The saturation field of the Kondo lattice model on a two-dimensional net with hexagons and two sites per cell

Spin-½ electrons move on an infinite two-dimensional lattice with sites A and B in each cell. Each site i also has a localized spin ½, labelled i′. Each cell's bonds, with the far end's cell offset in brackets, are of two types:
  α: A–B, B–A(1,0)
  β: A–A(1,1)
Coordination numbers are 4 for A, and 2 for B.

  H = −Σ_bonds t T_ij + Σ_sites J_K S_i·S_i′,

with T_ij = Σ_σ (c†_iσ c_jσ + h.c.), n_i = n_i↑ + n_i↓ and S_i the spin at i. Here t = 1 and J_K = 2. There is n = 1 electron per site. A field adds −ω times the total Sᶻ. What is the least ω = ω_c at which the state with all spins up is a ground state?

Bounds are rounded outwards (lower ones down, upper ones up), and Lanczos's values of Δ up. Percentages come from the printed bounds.

A lower bound on ω_c. The polarized state cannot hop, and is an eigenstate of H with energy 0.5 per site. If one flipped spin changes H by Δ, a dilute gas of them wins for ω < −Δ. Apply 2 S⁻_A − S⁻_B, summed over the cells R with phase exp(ik·R) at k = (0, π). Lanczos's recursion from this state has the diagonal elements −1, −1, −1, −1, −1 and squared couplings 14.6, 3336/365, ≈12.812, ≈9.6411. Numbers marked ≈ are rounded from exact fractions, which the later steps use. Two vectors give Δ = −1 − √(0 + 14.6) ≤ −4.8209, and further ones −5.8723, −6.5134 and −6.8255.
A larger basis has every configuration, up to translation, that H reaches in a few steps from a flip within one site. With 120 of them, the lowest Δ is about −5.237 at k = (0, 0), −6.329 at (0, π/2), −7.053 at (0, π), −4.797 at (2π/3, −2π/3), −6.244 at (π, 0), −5.390 at (π, π/2) and −4.326 at (π, π). At k = (0, π) the proved bounds are:
steps | configurations | ω_c is at least
1 | 10 | 4.8284
2 | 24 | 5.9125
3 | 48 | 6.5494
4 | 80 | 6.8761
6 | 168 | 7.1625
9 | 360 | 7.3186
12 | 624 | 7.3808
The flip can also fall apart. A hole at k = (0, π) changes H by at most −3.7360, and a distant down electron at k = (0, 0) by at most −3.7360, so ω_c ≥ 7.472, which is better.

An upper bound. Spread the terms of one cell of H − ωSᶻ over equivalent places in a cluster operator h, or in several (I, II, …). The whole is then a positive sum of symmetric copies of these, so if all spins up is lowest in each, it is an exact ground state. The table has the least ω for which this was proved, with each type of term's total shared equally and with the shares optimized. In equal sharing, each of several clusters counts once for every symmetric copy that it has per cell. Sites are named by position, so B10 is site B of cell (1,0).
row | sites | bonds | equal weights | optimized | excess over 7.472 | seconds
(a) | A00 B00; A00 A11 | 1α; 1β | 9.063 | 7.540 | 0.91% | <0.1
(b) | A00 B00 A11 | 1α 1β | 7.986 | 7.527 | 0.74% | 0.1
(c) | A00 B00 A11 B11 | 2α 1β | 7.519 | 7.519 | 0.63% | 0.2
(d) | A00 B00 A10 A11 | 2α 1β | 8.238 | 7.511 | 0.52% | 0.5

Row (a), with sites numbered from 1 as listed, has bonds α 12 in I and β 12 in II. At ω = 7.55, take
  h on I = −2 T_12 + 2 S_2·S_2′ − 2.468 Sᶻ_1 − 0.005 Sᶻ_1′ − 7.55 Sᶻ_2 − 7.55 Sᶻ_2′.
  h on II = −T_12 + 2(S_1·S_1′ + S_2·S_2′)/2 − 5.082(Sᶻ_1 + Sᶻ_2)/2 − 7.545(Sᶻ_1′ + Sᶻ_2′)/2.
All spins up has −8.2865 and −5.8135. With Sᶻ lower by ½, 1, 3/2, … the lowest levels exceed that by about 0.009, 0.005, 0.01, 0.01, 4.42, 6.75, 12.31, 17.57 on I; 0.02, 0.002, 1.94, 3.35, 5.91, 7.44, 10.11, 12.63 on II. So ω_c ≤ 7.55. The table's 7.540 has a separate certificate, not shown, with less rounded coefficients.

Row (c) has bonds α 12 34, β 13. At ω = 7.52, take
  h = −2(T_12 + T_34)/2 − T_13 + 2(S_1·S_1′ + S_3·S_3′)/2 + 2(S_2·S_2′ + S_4·S_4′)/2 − 7.52(Sᶻ_1 + Sᶻ_3)/2 − 7.52(Sᶻ_1′ + Sᶻ_3′)/2 − 7.52(Sᶻ_2 + Sᶻ_4)/2 − 7.52(Sᶻ_2′ + Sᶻ_4′)/2.
All spins up has −14.04. The levels exceed that by about 0.01, 0.0006, 0.99, 1.92, 3.96, 5.37, 7.63, 8.97, 11.39, 12.89, 15.24, 16.96, 19.79, 22.56, 26.33, 30.08. So ω_c ≤ 7.52. The table's 7.519 has a separate certificate.

Row (d) is best, and equal weights reach only 7.519. Result: 7.472 ≤ ω_c ≤ 7.511. So no larger complex can lie more than 0.039 per flip below the best of the trial states. The upper bound comes from row (d), by a separate certificate that is not shown.